Charge transfer with four strictly correlated electrons on 9 sites of a square lattice

A finite lattice model has four electrons, at most one per site. The sites are A (0,0), B (1,0), C (2,0), D (0,1), E (1,1), F (0,2), G (1,2), H (2,2), J (0,3):

  A B C
  D E
  F G H
  J

The gate-screened pair energy 200(1/r − 1/√(r² + 9)) is rounded to w = 137, 81, 45, 36, 22, 20, 17, 13 at squared distances r² = 1, 2, 4, 5, 8, 9, 10, 13. For 0 ≤ x ≤ 0.7 the mean occupations are ρ = A 0.3, B 0.4, C 0.15, D 0.7 − x, E 1 − x, F 0.5, G 0.65, H 0.25 + x, J 0.05 + x. A plan is a mixture of configurations (lists of occupied sites) with these means, and V(x) is the least mean repulsion of any plan.

The pair energies are
    B   C   D   E   F   G   H   J
A 137  45 137  81  45  36  22  20
B     137  81 137  36  45  36  17
C          36  81  22  36  45  13
D             137 137  81  36  45
E                  81 137  81  36
F                     137  45 137
G                         137  81
H                              36

Lower bounds. For a potential u on the sites, let c be the least of repulsion minus summed u over the 126 configurations. Averaging over a plan gives V(x) ≥ c + Σ u_i ρ_i(x), a line of slope u_H + u_J − u_D − u_E. Each u below is optimal at the stated x, and a configuration that attains c is in brackets.
1. At x = 0, u = (54, 110, 0, 216, 277, 171, 185, 23, 9) has c = 517 − 687 = −170 (AEFG) and Σuρ = 700.35 − 461x, so V ≥ 530.35 − 461x.
2. At x = 0.7, u = (0, 20, 0, 61, 131, 145, 192, 101, 61) has c = 224 − 246 = −22 (ACFH) and Σuρ = 407.3 − 30x, so V ≥ 385.3 − 30x.
3. Lines 1 and 2 cross at x ≈ 0.34, where u = (7, 68, 0, 133, 235, 153, 255, 109, 43) has c = 355 − 504 = −149 (AEFH) and Σuρ = 629.05 − 216x, so V ≥ 480.05 − 216x.
4. Lines 1 and 3 cross at x ≈ 0.21, where u = (18, 79, 0, 144, 246, 130, 232, 75, 9) has c = 355 − 469 = −114 (AEFH) and Σuρ = 618.8 − 306x, so V ≥ 504.8 − 306x.
5. Lines 2 and 3 cross at x ≈ 0.51, where u = (7, 43, 0, 107, 199, 152, 244, 124, 68) has c = 355 − 482 = −127 (AEFH) and Σuρ = 562.2 − 114x, so V ≥ 435.2 − 114x.
6. Lines 1 and 4 cross at x ≈ 0.16, where u = (49, 110, 0, 211, 277, 166, 232, 75, 9) has c = 355 − 567 = −212 (AEFH) and Σuρ = 736.4 − 404x, so V ≥ 524.4 − 404x.
7. Lines 3 and 5 cross at x ≈ 0.44, where u = (7, 58, 0, 107, 199, 127, 229, 109, 43) has c = 355 − 442 = −87 (AEFH) and Σuρ = 540.95 − 154x, so V ≥ 453.95 − 154x.
8. Lines 2 and 5 cross at x ≈ 0.59, where u = (7, 27, 0, 91, 183, 152, 244, 124, 68) has c = 355 − 466 = −111 (AEFH) and Σuρ = 528.6 − 82x, so V ≥ 417.6 − 82x.
9. Lines 1 and 6 cross at x ≈ 0.10, where u = (54, 110, 0, 216, 277, 171, 237, 75, 9) has c = 517 − 739 = −222 (AEFG) and Σuρ = 747.15 − 409x, so V ≥ 525.15 − 409x.
10. Lines 3 and 7 cross at x ≈ 0.42, where u = (7, 58, 0, 133, 225, 153, 255, 109, 43) has c = 355 − 494 = −139 (AEFH) and Σuρ = 615.05 − 206x, so V ≥ 476.05 − 206x.
11. Lines 5 and 7 cross at x ≈ 0.47, where u = (7, 58, 0, 107, 199, 152, 229, 109, 68) has c = 355 − 467 = −112 (AEFH) and Σuρ = 554.7 − 129x, so V ≥ 442.7 − 129x.
12. Lines 2 and 8 cross at x ≈ 0.62, where u = (0, 20, 0, 61, 153, 145, 214, 101, 61) has c = 231 − 275 = −44 (ACGJ) and Σuρ = 443.6 − 52x, so V ≥ 399.6 − 52x.

Upper bounds. At both ends, and wherever the highest line changes, a plan attains it:
x = 0: 0.4 BDEG + 0.15 AEFG + 0.15 AEFH + 0.1 CDEF + 0.1 DEFH + 0.05 CDEG + 0.05 DEGJ costs 0.4·618 + 0.15·517 + 0.15·355 + 0.1·494 + 0.1·517 + 0.05·508 + 0.05·517 = 530.35.
Lines 1 and 9, x = 5.2/52 = 0.1: 0.25 AEFH + 0.2 BDEG + 0.15 CDEG + 0.1 BDGJ + 0.1 BEFG + 0.1 DEFH + 0.05 AEFG + 0.05 DEGJ costs 0.25·355 + 0.2·618 + 0.15·508 + 0.1·350 + 0.1·573 + 0.1·517 + 0.05·517 + 0.05·517 = 484.25.
Lines 9 and 6, x = 0.75/5 = 0.15: 0.3 AEFH + 0.15 BEFG + 0.15 CDEG + 0.1 BDEG + 0.1 BDGJ + 0.1 DEGJ + 0.05 BDGH + 0.05 DEFH costs 0.3·355 + 0.15·573 + 0.15·508 + 0.1·618 + 0.1·350 + 0.1·517 + 0.05·416 + 0.05·517 = 463.8.
Lines 6 and 4, x = 19.6/98 = 0.2: 0.3 AEFH + 0.15 BEFG + 0.15 CDEG + 0.15 DEGJ + 0.1 BDGH + 0.1 BDGJ + 0.05 BEFH costs 0.3·355 + 0.15·573 + 0.15·508 + 0.15·517 + 0.1·416 + 0.1·350 + 0.05·416 = 443.6.
Lines 4 and 3, x = 24.75/90 = 0.275: 0.225 AEFH + 0.175 BDGH + 0.15 CEFG + 0.15 DEGJ + 0.125 BEFH + 0.1 BDGJ + 0.075 AEGJ costs 0.225·355 + 0.175·416 + 0.15·494 + 0.15·517 + 0.125·416 + 0.1·350 + 0.075·391 = 420.65.
Lines 3 and 10, x = 4/10 = 0.4: 0.25 AEFH + 0.25 BFGH + 0.15 CEGJ + 0.1 BDGJ + 0.1 DEHJ + 0.05 AEGJ + 0.05 BDGH + 0.05 DEGJ costs 0.25·355 + 0.25·436 + 0.15·384 + 0.1·350 + 0.1·371 + 0.05·391 + 0.05·416 + 0.05·517 = 393.65.
Lines 10 and 7, x = 22.1/52 = 0.425: 0.3 BFGH + 0.2 AEFH + 0.15 DEHJ + 0.125 CEGJ + 0.1 AEGJ + 0.075 BDGJ + 0.025 BDGH + 0.025 CDGJ costs 0.3·436 + 0.2·355 + 0.15·371 + 0.125·384 + 0.1·391 + 0.075·350 + 0.025·416 + 0.025·292 = 388.5.
Lines 7 and 11, x = 11.25/25 = 0.45: 0.3 BFGH + 0.2 AEFH + 0.15 DEHJ + 0.1 AEGJ + 0.1 CEGJ + 0.05 BDGJ + 0.05 BGHJ + 0.05 CDGJ costs 0.3·436 + 0.2·355 + 0.15·371 + 0.1·391 + 0.1·384 + 0.05·350 + 0.05·352 + 0.05·292 = 384.65.
Lines 11 and 5, x = 7.5/15 = 0.5: 0.25 BFGH + 0.2 AEFH + 0.15 BGHJ + 0.1 AEGJ + 0.1 CDGJ + 0.1 DEHJ + 0.05 CEGJ + 0.05 EFHJ costs 0.25·436 + 0.2·355 + 0.15·352 + 0.1·391 + 0.1·292 + 0.1·371 + 0.05·384 + 0.05·416 = 378.2.
Lines 5 and 8, x = 17.6/32 = 0.55: 0.25 AEFH + 0.25 BGHJ + 0.15 BFGH + 0.15 CDGJ + 0.1 EFHJ + 0.05 AEGJ + 0.05 EGHJ costs 0.25·355 + 0.25·352 + 0.15·436 + 0.15·292 + 0.1·416 + 0.05·391 + 0.05·508 = 372.5.
Lines 8 and 12, x = 18/30 = 0.6: 0.25 BGHJ + 0.2 AEFH + 0.15 BFGH + 0.15 EFHJ + 0.1 AGHJ + 0.1 CDGJ + 0.05 CEGJ costs 0.25·352 + 0.2·355 + 0.15·436 + 0.15·416 + 0.1·332 + 0.1·292 + 0.05·384 = 368.4.
Lines 12 and 2, x = 14.3/22 = 0.65: 0.25 BGHJ + 0.2 EFHJ + 0.15 AGHJ + 0.15 BFGH + 0.1 AEFH + 0.05 ACGJ + 0.05 CDGJ + 0.05 CEFH costs 0.25·352 + 0.2·416 + 0.15·332 + 0.15·436 + 0.1·355 + 0.05·231 + 0.05·292 + 0.05·355 = 365.8.
x = 0.7: 0.25 BGHJ + 0.25 EFHJ + 0.2 AGHJ + 0.15 BFGH + 0.05 ACFH + 0.05 ACGJ + 0.05 CEFH costs 0.25·352 + 0.25·416 + 0.2·332 + 0.15·436 + 0.05·224 + 0.05·231 + 0.05·355 = 364.3.
Mixing neighbouring plans attains it in between, so V is exact throughout. Its greatest sag below its end-to-end chord is 44.47, and relative to that the largest gap was 72% with 2 lines, 16% with 3 or 4, 7.7% with 5, 3.2% with 6 or 7 and 1.4% with 8 to 11.

At a kink two potentials are optimal, so their difference stops a combination of counts n from fluctuating:
x | slope | in every optimal plan
0.1 | −461 → −409 | n(GH) = 1
0.15 | −409 → −404 | n(ADFG) = 2
0.2 | −404 → −306 | 67n(D) + 36n(F) + 31n(ABE) = 98, and also n(DF) = 1
0.275 | −306 → −216 | 45n(HJ) + 34n(FG) + 11n(C) = 79, and also n(CHJ) = 1
0.4 | −216 → −206 | n(BE) = 1
0.425 | −206 → −154 | n(DEFG) = 2
0.45 | −154 → −129 | n(FJ) = 1
0.5 | −129 → −114 | n(GH) − n(B) = 1
0.55 | −114 → −82 | n(BDE) = 1
0.6 | −82 → −52 | 7n(C) − 16n(H) − 23n(DEG) = −39, and also n(CH) = 1
0.65 | −52 → −30 | n(EG) = 1
For any bias b between −404 and −306, V(x) − bx is least at x = 0.2.